Grand potential of free fermions on the stacked Shastry–Sutherland lattice at T = 1

The infinite stacked Shastry–Sutherland lattice has sites A, B, C and D in each cell (r₁,r₂,r₃). The bonds are A–A(0,0,1), A–B, A–B(1,0,0), A–C, A–C(0,−1,0), A–D(1,−1,0), B–B(0,0,1), B–C, B–D, B–D(0,−1,0), C–C(0,0,1), C–D, C–D(1,0,0), D–D(0,0,1) and their translates, where a bare letter means cell 0. Spinless fermions hop with the one-particle matrix h, whose elements are −1 on every bond, with site energies 1 on A and −1 on B, C, D measured from the chemical potential. With Boltzmann's constant 1, bound W = −1/4 − T ln 2 − Ω, where Ω is the grand potential per site.

Bounds are rounded outwards (lower ones down, upper ones up), and the gaps between them come from the printed numbers.

Over h's eigenvalues ε, Ω = ⟨ε⟩/2 − T⟨ln 2cosh(ε/2T)⟩. So W is the mean of g(x) = ln cosh((1/2)√x) over the spectrum of x = h². As a sum of T ln(1 + x/ν²) over Matsubara frequencies ν, g has derivatives of alternating sign. The largest absolute row sum of h is 8, so x ≤ 64.

Summing the squares in a row of hᵏ gives the diagonal of h²ᵏ.
At A, h²: 8×1² = 8; h⁴: 8² + 16×2² + 14×1² = 142; h⁶: 2×21² + 4×19² + 18² + 11×6² + 4×5² + 4² + 40×3² + 8×2² + 10×1² = 3564.
At B and C, h²: 8×1² = 8; h⁴: 8² + 4² + 2×3² + 15×2² + 12×1² = 170; h⁶: 24² + 23² + 22² + 3×21² + 2×19² + 2×12² + 4×9² + 2×8² + 7² + 9×6² + 3×5² + 2×4² + 36×3² + 4×2² + 10×1² = 5204.
At D, h²: 8×1² = 8; h⁴: 8² + 4×3² + 16×2² + 10×1² = 174; h⁶: 26² + 2×23² + 4×21² + 18² + 8×9² + 2×7² + 14×6² + 2×5² + 4² + 32×3² + 4×2² + 10×1² = 5452.

For k = 0, 1, …, the moments mₖ = ⟨xᵏ⟩ begin 1, 8, 164, 4856, 175506, 7129088, 311232200, 14244800928. The means of (64 − x)xᵏ begin 56, 348, 5640, 135278, 4103296, 145029432.

A Gauss, Radau or Lobatto rule replaces the spectrum by a few weighted nodes with the same moments up to order K, fixing none, one or both ends of x's range as nodes. The others are the roots of a polynomial that is orthogonal under the weight which vanishes at those ends. The rule integrates a Hermite interpolant of g, whose remainder has one sign, so rules with a node at 0 give lower bounds and the others upper bounds.
K = 1: Lobatto gives (7/8) g(0) + (1/8) g(64), so W ≥ 0.413.
   Gauss gives g(8), so W ≤ 0.779.
K = 2: Radau gives (25/41) g(0) + (16/41) g(41/2), so W ≥ 0.617.
   Radau gives (784/809) g(87/14) + (25/809) g(64) ≈ 0.6132 + 0.1022, so W ≤ 0.716.
K = 3: Lobatto gives 0.5395 g(0) + 0.4493 g(470/29) + (83/7392) g(64) ≈ 0 + 0.601 + 0.037, so W ≥ 0.638.
   Gauss, from the roots of 25x² − 886x + 2988, gives 0.8485 g(3.774) + 0.1515 g(31.67) ≈ 0.350 + 0.322, so W ≤ 0.672.
K = 4: Radau, from the roots of 1494x² − 75958x + 650281, gives 0.4423 g(0) + 0.4915 g(10.90) + 0.06621 g(39.95) ≈ 0 + 0.488 + 0.163, so W ≥ 0.651.
   Radau, from the roots of 24342x² − 701606x + 1908393, gives 0.7905 g(3.041) + 0.20447 g(25.78) + 0.0050720 g(64) ≈ 0.269 + 0.379 + 0.017, so W ≤ 0.665.
K = 5: Lobatto, from the roots of x² − 43.556x + 317.18, gives 0.4061 g(0) + 0.49656 g(9.2440) + 0.09489 g(34.31) + 0.002405 g(64) ≈ 0 + 0.43387 + 0.21241 + 0.00795, so W ≥ 0.6542.
   Gauss, from the roots of 575266x³ − 37238612x² + 533589399x − 955074520, gives 0.68543 g(2.0830) + 0.278175 g(17.753) + 0.0363907 g(44.90) ≈ 0.16484 + 0.39730 + 0.09674, so W ≤ 0.6589.

Gaps are relative to the last row's midpoint, W ≈ 0.657, and some odd K are skipped.
K | W ≥ | W ≤ | gap/W
6 | 0.6561 | 0.6580 | 0.29%
7 | 0.65653 | 0.65725 | 0.11%
8 | 0.65681 | 0.65711 | 0.046%
10 | 0.656917 | 0.656965 | 0.0073%
12 | 0.6569354 | 0.6569436 | 0.0012%
14 | 0.6569383 | 0.6569399 | 0.00024%
These rules and 14 exact moments took 0.8 s. The high-temperature series begins 1 − 41/48 + 607/360 − 497267/107520 ≈ −2.793, with growing terms from the second on. Over a range of T, K = 8 gives:
T | W ≥ | W ≤
4 | 0.238065 | 0.238066
2 | 0.425572 | 0.425574
1 | 0.65681 | 0.65711
1/2 | 0.8545 | 0.8622
1/4 | 0.975 | 1.008

The derivatives of ½√x tanh(√x/2T) and of √x alternate too. At K = 14, the first gives the energy −1.235808 ≤ ⟨H − μN⟩ ≤ −1.235790 per site, hence for the entropy s = (⟨H − μN⟩ − Ω)/T, 0.364277 ≤ s ≤ 0.364298. The second gives −1.414 ≤ Ω ≤ −1.380 at T = 0.